Testing the textbook uncertainty estimate for a Coulomb potential with a 1/r⁶ core in three dimensions

(a) A particle in three dimensions has H = −∇² + V with V = 1/r⁶ − 20/r (ħ²/2m = 1). E₀ is its lowest energy with angular momentum ℓ = 3. The kinetic energy here is at least (81/4)/⟨r²⟩. Let C be the minimum over s > 0 of F = 81/(4s²) + V(s). Prove or refute the claim E₀ ≥ C.
(b) As in (a), with V = 2/r⁶ − 20/r.
(c) As in (a), with V = 9/r⁶ − 20/r.

Bounds, including those on C, are rounded outwards (lower ones down, upper ones up). Gaps and percentages come from the rounded numbers as printed.

(a) Writing ψ = r³Yf(r), with Y a spherical harmonic, makes f a radial function in 9 dimensions, with ∇²f = f″ + 8f′/r and weight r⁸.

Jensen's inequality would settle it if V were convex in r², but −20/r is concave in it. Here F = −20/s + 81/(4s²) + 1/s⁶, and
  s⁶(F + 247/50) = 247s⁶/50 − 20s⁵ + 81s⁴/4 + 1 = (247/50)s⁴(s − 500/247)² + 7s⁴/988 + 1 ≥ 0
while F(2) = −10 + 81/16 + 1/64 = −315/64 < −4.92. So C is at most that, and at least −247/50 = −4.94.

Take f = φ = r e^(−3r), so that f′/φ = 1/r − 3. Averaging over the normalized φ², ⟨rⁿ⁺¹⟩/⟨rⁿ⟩ = (n + 11)/6, so ⟨1/r⁶⟩ = 54/175, ⟨1/r²⟩ = 2/5 and ⟨1/r⟩ = 3/5. Then
  kinetic = ⟨9 − 6/r + 1/r²⟩ = 9 − 18/5 + 2/5 = 29/5
  potential = ⟨−20/r + 1/r⁶⟩ = −12 + 54/175 = −2046/175
and E₀ ≤ 29/5 − 2046/175 = −1031/175 < −5.89. That is less than C, so the claim is false.

A valid lower bound. For real W(r), integrating ‖f′ + Wf‖² by parts gives H = A†A + U, with A = d/dr + W and U = V + div W − W², where div W = W′ + 8W/r (it is enough to treat f that vanish near r = 0). As A†A ≥ 0, E₀ ≥ inf U, and a number lies under U if the difference can be written with no negative term. With W = a, U = −a² + (8a − 20)/r + 1/r⁶, and inf U is largest near a = 2.44. For W = 12/5,
  div W = 96/(5r) and W² = 144/25
  U = −144/25 − 4/(5r) + 1/r⁶
  r⁶(U + 621/100) = 9r⁶/20 − 4r⁵/5 + 1 = r(r − 3/2)²(9r³/20 + 11r²/20 + 51r/80 + 27/40) + (189/320)(r − 9/7)² + 53/2240 ≥ 0
so E₀ ≥ −621/100 = −6.21.

So −6.21 ≤ E₀ ≤ −5.89, a gap of 5.4% of the binding energy. Numerically (uncertified) E₀ ≈ −5.972. On the same scale the lower bound misses it by 4.0%, and the upper by 1.4%. C ≈ −4.924 lies above the numerical E₀ by 18% of that scale.

(b) Jensen's inequality would settle it if V were convex in r², but −20/r is concave in it. Here F = −20/s + 81/(4s²) + 2/s⁶, and
  s⁶(F + 99/20) = 99s⁶/20 − 20s⁵ + 81s⁴/4 + 2 = (99/20)s⁴(s − 200/99)² + 19s⁴/396 + 2 ≥ 0
while F(2) = −10 + 81/16 + 1/32 = −157/32 < −4.906. So C is at most that, and at least −99/20 = −4.95.

Take f = φ = r² e^(−3r), so that f′/φ = 2/r − 3. Averaging over the normalized φ², ⟨rⁿ⁺¹⟩/⟨rⁿ⟩ = (n + 13)/6, so ⟨1/r⁶⟩ = 27/385, ⟨1/r²⟩ = 3/11 and ⟨1/r⟩ = 1/2. Then
  kinetic = ⟨9 − 12/r + 4/r²⟩ = 9 − 6 + 12/11 = 45/11
  potential = ⟨−20/r + 2/r⁶⟩ = −10 + 54/385 = −3796/385
and E₀ ≤ 45/11 − 3796/385 = −2221/385 < −5.768. That is less than C, so the claim is false.

A valid lower bound. With W = a, U = −a² + (8a − 20)/r + 2/r⁶, and inf U is largest near a = 2.39. For W = 7/3,
  div W = 56/(3r) and W² = 49/9
  U = −49/9 − 4/(3r) + 2/r⁶
  r⁶(U + 167/27) = 20r⁶/27 − 4r⁵/3 + 2 = (r − 3/2)²(20r⁴/27 + 8r³/9 + r² + r + 3/4) + 5/16 ≥ 0
so E₀ ≥ −167/27 > −6.186.

So −6.186 ≤ E₀ ≤ −5.768, a gap of 7.2% of the binding energy. Numerically (uncertified) E₀ ≈ −5.8355. On the same scale the lower bound misses it by 6.0%, and the upper by 1.2%. C ≈ −4.9107 lies above the numerical E₀ by 16% of that scale.

(c) Jensen's inequality would settle it if V were convex in r², but −20/r is concave in it. Here F = −20/s + 81/(4s²) + 9/s⁶, and
  s⁶(F + 4208/867) = 4208s⁶/867 − 20s⁵ + 81s⁴/4 + 9 = (s − 17/8)²(4208s⁴/867 + 32s³/51 + s² + 17s/12 + 289/192) + 27071/12288 ≥ 0
while F(2) = −10 + 81/16 + 9/64 = −307/64 < −4.79. So C is at most that, and at least −4208/867 > −4.86.

Take f = φ = r^(5/2) e^(−3r), so that f′/φ = 5/(2r) − 3. Averaging over the normalized φ², ⟨rⁿ⁺¹⟩/⟨rⁿ⟩ = (n + 14)/6, so ⟨1/r⁶⟩ = 27/715, ⟨1/r²⟩ = 3/13 and ⟨1/r⟩ = 6/13. Then
  kinetic = ⟨9 − 15/r + 25/(4r²)⟩ = 9 − 90/13 + 75/52 = 183/52
  potential = ⟨−20/r + 9/r⁶⟩ = −120/13 + 243/715 = −489/55
and E₀ ≤ 183/52 − 489/55 = −15363/2860 < −5.37. That is less than C, so the claim is false.

A valid lower bound. With W = a, U = −a² + (8a − 20)/r + 9/r⁶, and inf U is largest near a = 2.18. For W = 2,
  div W = 16/r and W² = 4
  U = −4 − 4/r + 9/r⁶
  r⁶(U + 6) = 2r⁶ − 4r⁵ + 9 = (r − 5/3)²(2r⁴ + 8r³/3 + 10r²/3 + 100r/27 + 250/81) + 311/729 ≥ 0
so E₀ ≥ −6.

So −6.00 ≤ E₀ ≤ −5.37, a gap of 12% of the binding energy. Numerically (uncertified) E₀ ≈ −5.405. On the same scale the lower bound misses it by 11%, and the upper by 0.65%. C ≈ −4.830 lies above the numerical E₀ by 11% of that scale.